Eight particles with a Coulomb-plus-linear potential in two dimensions: the lowest level of each permutation symmetry

Eight particles of equal mass move in the two-dimensional continuum at zero total momentum, with H = Σpᵢ²/2m + Σv(rᵢⱼ) over 28 pairs and v(r) = r − 2/r. Units are ħ = m = 1. Functions of their positions are sorted by Young diagrams, from the symmetric [8] to the antisymmetric [1,1,1,1,1,1,1,1]. Bound the bottom E of the spectrum for each diagram with at most four rows. Which orderings follow?

Bounds are rounded outwards (lower ones down, upper ones up). Gaps come from the printed numbers.

Pairs. At zero total momentum H is the sum over pairs of ap² + v with a = 2/8 (Hall–Post), so an even pair is above that operator's lowest even level, and an odd pair above its lowest odd one. These are at least −15.88 and −1.10. On average, even pairs outnumber odd ones by the diagram's content, Σ(column − row).
Stars. H is also half the sum, over each choice of a central particle, of the others moving independently around it in ap² + v with a = 1/7 (Lévy-Leblond). They must fill its levels as if each column of the diagram were one kind of fermion. Let Fₙ be the sum of the lowest n states; labels such as 1p count the levels within a partial wave. A column of length n then contributes [(8 − n)Fₙ + nFₙ₋₁]/2. The lowest states are at or above −27.93 (1s), −2.70 (1p ×2) and −2.63 (2s).
diagram | content | even, odd pairs | pairs: E ≥
[8] | 28 | 28, 0 | −444.7
[7,1] | 20 | 24, 4 | −385.6
[6,2] | 14 | 21, 7 | −341.2
[6,1,1] | 12 | 20, 8 | −326.4
[5,3] | 10 | 19, 9 | −311.7
[5,2,1] | 7 | 17.5, 10.5 | −289.5
[5,1,1,1] | 4 | 16, 12 | −267.3
[4,4] | 8 | 18, 10 | −296.9
[4,3,1] | 4 | 16, 12 | −267.3
[4,2,2] | 2 | 15, 13 | −252.5
[4,2,1,1] | 0 | 14, 14 | −237.8
[3,3,2] | 0 | 14, 14 | −237.8
[3,3,1,1] | −2 | 13, 15 | −223.0
[3,2,2,1] | −4 | 12, 16 | −208.2
[2,2,2,2] | −8 | 10, 18 | −178.6
Stars beat pairs for none of these; for [2,2,2,2] they give 4 F₄ + 4 F₃ ≥ −277.2.

Upper bounds come from one determinant for each column, a product that has exactly that symmetry because the columns fill nested sets of oscillator orbitals, the lowest being exp(−r²/2s), filled in the order x, y, xx, xy, …. With Q quanta, their internal kinetic energy is (Q + 7)/2s, and their potential energy is a sum of Talmi integrals Iₖ, the means of v in the densities r²ᵏ exp(−r²/2s). As v is concave in r², any tangent α + λr² lies above it, and that solvable problem bounds E from the same side (envelope theory). The gap to the best lower bound is relative to the trial state's kinetic energy.
diagram | Q | ⟨V⟩ | s | E ≤ | envelope: E ≤ | gap
[8] | 0 | 28I₀ | 0.00985 | −348.3 | −105.1 | 27%
[7,1] | 1 | 24I₀ + 4I₁ | 0.0148 | −260.8 | −76.8 | 46%
[6,2] | 2 | (83/4)I₀ + (13/2)I₁ + (3/4)I₂ | 0.0213 | −199.9 | −56.6 | 67%
[6,1,1] | 2 | 20I₀ + 8I₁ | 0.0217 | −195.1 | −56.6 | 63%
[5,3] | 3 | (73/4)I₀ + (15/2)I₁ + (9/4)I₂ | 0.0292 | −156.6 | −41.3 | 91%
[5,2,1] | 3 | 17I₀ + 10I₁ + I₂ | 0.0304 | −149.7 | −41.3 | 85%
[5,1,1,1] | 4 | (31/2)I₀ + (45/4)I₁ − I₂ + (9/4)I₃ | 0.0393 | −122.5 | −29.3 | 103%
[4,4] | 4 | (33/2)I₀ + 7I₁ + (9/2)I₂ | 0.0385 | −125.4 | −29.3 | 120%
[4,3,1] | 4 | (59/4)I₀ + (21/2)I₁ + (11/4)I₂ | 0.0407 | −117.1 | −29.3 | 111%
[4,2,2] | 4 | 14I₀ + 12I₁ + 2I₂ | 0.0417 | −113.6 | −29.3 | 105%
[4,2,1,1] | 5 | (209/16)I₀ + (209/16)I₁ − (21/16)I₂ + (51/16)I₃ | 0.0517 | −94.9 | −19.4 | 123%
[3,3,2] | 5 | 12I₀ + 12I₁ + 4I₂ | 0.0544 | −88.3 | −19.4 | 136%
[3,3,1,1] | 6 | (91/8)I₀ + (107/8)I₁ − (7/8)I₂ + (33/8)I₃ | 0.0653 | −74.6 | −11.1 | 149%
[3,2,2,1] | 6 | (83/8)I₀ + (117/8)I₁ − (3/8)I₂ + (27/8)I₃ | 0.0678 | −70.4 | −11.1 | 144%
[2,2,2,2] | 8 | (489/64)I₀ + (255/16)I₁ − (37/32)I₂ + (63/16)I₃ + (105/64)I₄ | 0.0997 | −41.9 | 2.5 | 182%

What follows. The bounds order 21 of the 105 pairs of diagrams, through chains of these steps: [8] is below [6,2], [6,1,1], [5,3], [5,2,1], [5,1,1,1], [4,4], [4,3,1], [4,2,2], [4,2,1,1], [3,3,2], [3,3,1,1] and [3,2,2,1]; [7,1] is below [4,2,2], [4,2,1,1], [3,3,2], [3,3,1,1], [3,2,2,1] and [2,2,2,2]; [6,2] and [6,1,1] are below [2,2,2,2].